Bounds on BLiH⁷⁺ (line with spacings R and 2R, R = 0.8 bohr) carried over from other molecules

Two electrons move in the continuum around fixed nuclei: H, Li and B lie on a line in that order, with spacings R and 2R, where R = 0.8. In atomic units Ĥ = h₁ + h₂ + 1/r₁₂, with h = −∇²/2 − 1/r_H − 3/r_Li − 5/r_B. Energies omit the nuclear repulsion, 3/0.8 + 15/1.6 + 5/2.4 ≈ 15.208. The point group is C∞v, of whose rotations about the z axis only multiples of 45° are used to sort the states. How well do certified results for other charges and sizes bound the energy E of its lowest singlet and triplet, with no new integral?

Bounds are rounded outwards (lower ones down, upper ones up), with L/κ and its weighted sum rounded down. Percentages come from the printed numbers.

Let another molecule have the certified lower bound L, and fit on some of these centres when enlarged κ times. Scaling gives κT − ΣZ/r + 1/r₁₂ ≥ L/κ with its charges Z, where T is the kinetic energy. From a library of solved molecules of comparable charge and size, a linear program picks some, with weights w that use no more repulsion than Ĥ has (Σw ≤ 1), and leave a share t = 1 − Σwκ ≥ 0 of T. If charges totalling z are still missing, they and tT are bounded like a hydrogenic atom, which costs z²/t for singlets and 5z²/(8t) for triplets. Then E is at least Σ wL/κ less that cost. Each row names a molecule, its charges and the centres that it is put on, and κ is the first two centres' distance here over that in the molecule (rounded up if irrational).

singlets of diatomics | L | κ | Z at H | Z at Li | Z at B | L/κ | w
LiHe³⁺ (3, 2) on B, Li | −8.620 | 1.6/3 = 8/15 | 0 | 2 | 3 | −16.163 | 0.24
BeLi⁵⁺ (4, 3) on B, Li | −16.677 | 1.6/2 = 0.8 | 0 | 3 | 4 | −20.847 | 0.35
BLi⁶⁺ (5, 3) on B, H | −24.434 | 2.4/2.5 = 0.96 | 3 | 0 | 5 | −25.453 | 0.1
N₂¹²⁺ (7, 7) on H, B | −57.682 | 2.4/1.5 = 1.6 | 7 | 0 | 7 | −36.052 | 0.1
ON¹³⁺ (8, 7) on B, Li | −73.250 | 1.6/1 = 1.6 | 0 | 7 | 8 | −45.782 | 0.21
weighted sum |  | 1 | 1 | 3 | 5 | −26.9403 | 1

No charge is missing, so E ≥ −26.9403.

singlets of up to three centres | L | κ | Z at H | Z at Li | Z at B | L/κ | w
BHe₂⁷⁺ (2, 2, 5) on H, Li, B | −26.212 | 0.8/0.8 = 1 | 2 | 2 | 5 | −26.212 | 0.5
BeLi⁵⁺ (4, 3) on B, Li | −16.677 | 1.6/2 = 0.8 | 0 | 3 | 4 | −20.847 | 0.375
ON¹³⁺ (8, 7) on B, Li | −73.250 | 1.6/1 = 1.6 | 0 | 7 | 8 | −45.782 | 0.125
weighted sum |  | 1 | 1 | 3 | 5 | −26.6464 | 1

No charge is missing, so E ≥ −26.6464. From above, the library's best singlet trial function for this shape, that of BHe₂⁷⁺ (2, 2, 5) on H, Li, B, with κ = 1, has T ≤ 21.983, 1/r₁₂ ≤ 2.809 and Σ1/r ≥ 0.837 at H, 1.260 at Li and 9.361 at B, so E ≤ 21.983 + (2.809 − 0.837 − 3·1.260 − 5·9.361) ≤ −26.630.

triplets of diatomics | L | κ | Z at H | Z at Li | Z at B | L/κ | w
LiHe³⁺ (3, 2) on B, Li | −7.841 | 1.6/3 = 8/15 | 0 | 2 | 3 | −14.702 | 0.24
BeLi⁵⁺ (4, 3) on B, Li | −15.518 | 1.6/2 = 0.8 | 0 | 3 | 4 | −19.398 | 0.35
BLi⁶⁺ (5, 3) on B, H | −19.815 | 2.4/2.5 = 0.96 | 3 | 0 | 5 | −20.641 | 0.1
N₂¹²⁺ (7, 7) on H, B | −57.681 | 2.4/1.5 = 1.6 | 7 | 0 | 7 | −36.051 | 0.1
ON¹³⁺ (8, 7) on B, Li | −70.569 | 1.6/1 = 1.6 | 0 | 7 | 8 | −44.106 | 0.21
weighted sum |  | 1 | 1 | 3 | 5 | −25.2493 | 1

No charge is missing, so E ≥ −25.2493.

triplets of up to three centres | L | κ | Z at H | Z at Li | Z at B | L/κ | w
BeHeH⁵⁺ (1, 2, 4) on H, Li, B | −13.809 | 0.8/1 = 0.8 | 1 | 2 | 4 | −17.262 | 0.25
BeLiH⁶⁺ (1, 3, 4) on H, Li, B | −16.838 | 0.8/1 = 0.8 | 1 | 3 | 4 | −21.048 | 0.25
BeHe₂⁶⁺ (2, 2, 4) on H, Li, B | −15.348 | 0.8/1 = 0.8 | 2 | 2 | 4 | −19.185 | 0.25
OB¹¹⁺ (8, 5) on B, Li | −56.676 | 1.6/1 = 1.6 | 0 | 5 | 8 | −35.423 | 0.25
weighted sum |  | 1 | 1 | 3 | 5 | −23.2295 | 1

No charge is missing, so E ≥ −23.2295. From above, the library's best triplet trial function for this shape, that of LiHeH⁴⁺ (1, 2, 3) on H, Li, B, with κ = 0.64, has T ≤ 6.564, 1/r₁₂ ≤ 0.393 and Σ1/r ≥ 1.130 at H, 2.412 at Li and 3.391 at B, so E ≤ 6.564/0.64² + (0.393 − 1.130 − 3·2.412 − 5·3.391)/0.64 ≤ −22.924.

Solving this system directly shows the losses. In brackets is each bound's distance from the direct upper bound, relative to the ionization energy (the ion's ground energy, from a separate trial function, less this level's upper bound: −14.799 + 26.635 = 11.836 for ¹Σ⁺, −14.799 + 23.031 = 8.232 for ³Σ⁺):

spin | direct enclosure | direct, without electron repulsion | carried lower bounds | carried upper bound
singlet | [−26.6357715, −26.6357286] | −29.602 (25%) | −26.9403 (2.6%), −26.6464 (0.090%) | −26.630 (0.048%)
triplet | [−23.0320491, −23.0319761] | −23.682 (7.9%) | −25.2493 (27%), −23.2295 (2.4%) | −22.924 (1.3%)

The carried bounds alone put the triplet at least 3.4005 above the singlet.